Rydberg blockade on a king's graph with vacancies (12 atoms), at detuning Δ = 4

12 atoms sit on a square grid of spacing 1 (dots are empty):
  1  2  3  4
  .  5  6  .
  .  7  8  9
  . 10 11 12
A radius of 1.6 blockades 26 pairs. No such pair may be doubly excited. In units of half the Rabi frequency, H = −Σ σˣᵢ − Δk on the allowed configurations, where k counts excited atoms and Δ = 4. Bound the lowest energy E₀.

Bounds, including those on Hψ/ψ, ⟨k⟩ and the cliques' levels, are rounded outwards (lower ones down, upper ones up). Widths come from the printed bounds.

Keeping the blockade only inside the cliques {1,2,5}, {3,4,6}, {7,8,10,11}, {9,12} enlarges the space, which can only lower the energy. Each clique is then a superatom whose drive grows as √size, with lowest level −(4 + √(16 + 4×4))/2 > −4.829, −(4 + √(16 + 4×3))/2 > −4.646 and −(4 + √(16 + 4×2))/2 > −4.45, so E₀ ≥ −4.829 − 2×4.646 − 4.45 = −18.571.

Off-diagonal elements are ≤ 0, so E₀ ≥ min Hψ/ψ for any ψ > 0 (Barta). The N(k) configurations with k excitations leave at most F(k) atoms free to be excited. Take ψ = 1.54ᵏ. Then Hψ/ψ (last column) is lowest for an excited set that leaves the most free:
k | N | such a set | its free atoms | F | −k/1.54 − 4k − 1.54F ≥
0 | 1 | {} | {1…12} | 12 | −18.48
1 | 12 | {1} | {3,4,6…12} | 9 | −18.51
2 | 40 | {1,3} | {7…12} | 6 | −18.54
3 | 44 | {1,10,12} | {3,4,6} | 3 | −18.57
4 | 15 | {1,3,7,9} | {} | 0 | −18.6
So this ψ gives E₀ ≥ −18.60. From above, ψ = 2.9ᵏ weights the rows by N×8.41ᵏ ≈ 1, 101, 2829, 26,172, 75,037. The unrounded weights give ⟨k⟩ ≥ 3.6914, so E₀ ≤ −(4 + 2/2.9)⟨k⟩ ≤ −17.31.

Now let ψ be any function of k. Barta gives E₀ ≥ −18.59 if every ratio r(k) = ψ(k+1)/ψ(k) has F(k)r(k) ≤ 18.59 − 4k − k/r(k−1). Rounding each down:
  r(0) = 18.59/12 → 1.549
  r(1) = (18.59 − 4 − 1/1.549)/9 → 1.549
  r(2) = (18.59 − 8 − 2/1.549)/6 → 1.549
  r(3) = (18.59 − 12 − 3/1.549)/3 → 1.551
and finally 18.59 − 16 − 4/1.551 ≈ 0.011 ≥ 0. This is a tridiagonal eigenproblem with squared off-diagonals (k+1)F(k) = 12, 18, 18, 12. Rayleigh's upper bound replaces F(k) by its mean (k+1)N(k+1)/N(k), giving 12, 2²×40/12 ≈ 13.3, 3²×44/40 ≈ 9.90, 4²×15/44 ≈ 5.45.

Or each excited atom brings its own factor:
atoms | neighbours | factor | true occupation ≈
1 | 1: {2,5} | 1.92 | 0.59
4 | 4: {3,6} | 1.92 | 0.73
10 | 10: {7,8,11} | 2.15 | 0.64
12 | 12: {8,9,11} | 2.13 | 0.51
2 | 2: {1,3,5,6} | 1.36 | 0.21
3 | 3: {2,4,5,6} | 1.36 | 0.16
9 | 9: {6,8,11,12} | 2.13 | 0.40
7 | 7: {5,6,8,10,11} | 2.12 | 0.27
11 | 11: {7,8,9,10,12} | 0.2 | 0.0004
5 | 5: {1,2,3,6,7,8} | 1.35 | 0.10
6 | 6: {2,3,4,5,7,8,9} | 1.35 | 0.03
8 | 8: {5,6,7,9,10,11,12} | 0.2 | 0.0003
Of the 112 configurations, none is worse than the first of these three:
  {4,5,11} excited, none free: −12 − 1/1.92 − 1/1.35 − 1/0.2 ≥ −18.262
  {1,6,11} excited, none free: −12 − 1/1.92 − 1/1.35 − 1/0.2 ≥ −18.262
  {11} excited, {1…6} free: −4 − 1/0.2 − 2×1.92 − 2×1.36 − 2×1.35 ≥ −18.260
So E₀ ≥ −18.262, against −18.60 with one factor.

Barta's and Rayleigh's bounds, each optimized separately, with parameters counted after symmetry and widths relative to the 1.7706 that driving provably gains below −16:
  ψ(k), from the two tridiagonal eigenvalues (4 parameters): [−18.5831, −17.3223], 71%
  a factor per excited atom (12 parameters): [−18.1966, −17.7250], 27%
  × a function of k (15 parameters): [−18.1432, −17.7255], 24%
  × a factor per free atom (23 parameters): [−17.8461, −17.7676], 4.4%
  × pair factors at distance 2 in the blockade graph (44 parameters): [−17.8232, −17.7682], 3.1%
  eigenvector (all 112 configurations): [−17.7707, −17.7706]

Eigenvectors also give E₀ ≥ −16.8669 at Δ = 3.75 and −18.6832 at 4.25. By concavity in Δ, the ground state's ⟨k⟩ lies between 4(17.7706 − 16.8669) = 3.6148 and 4(18.6832 − 17.7706) = 3.6504. So a measurement finds one of the 15 maximum independent sets with probability ≥ ⟨k⟩ − 3 ≥ 0.6148 (numerically 0.68).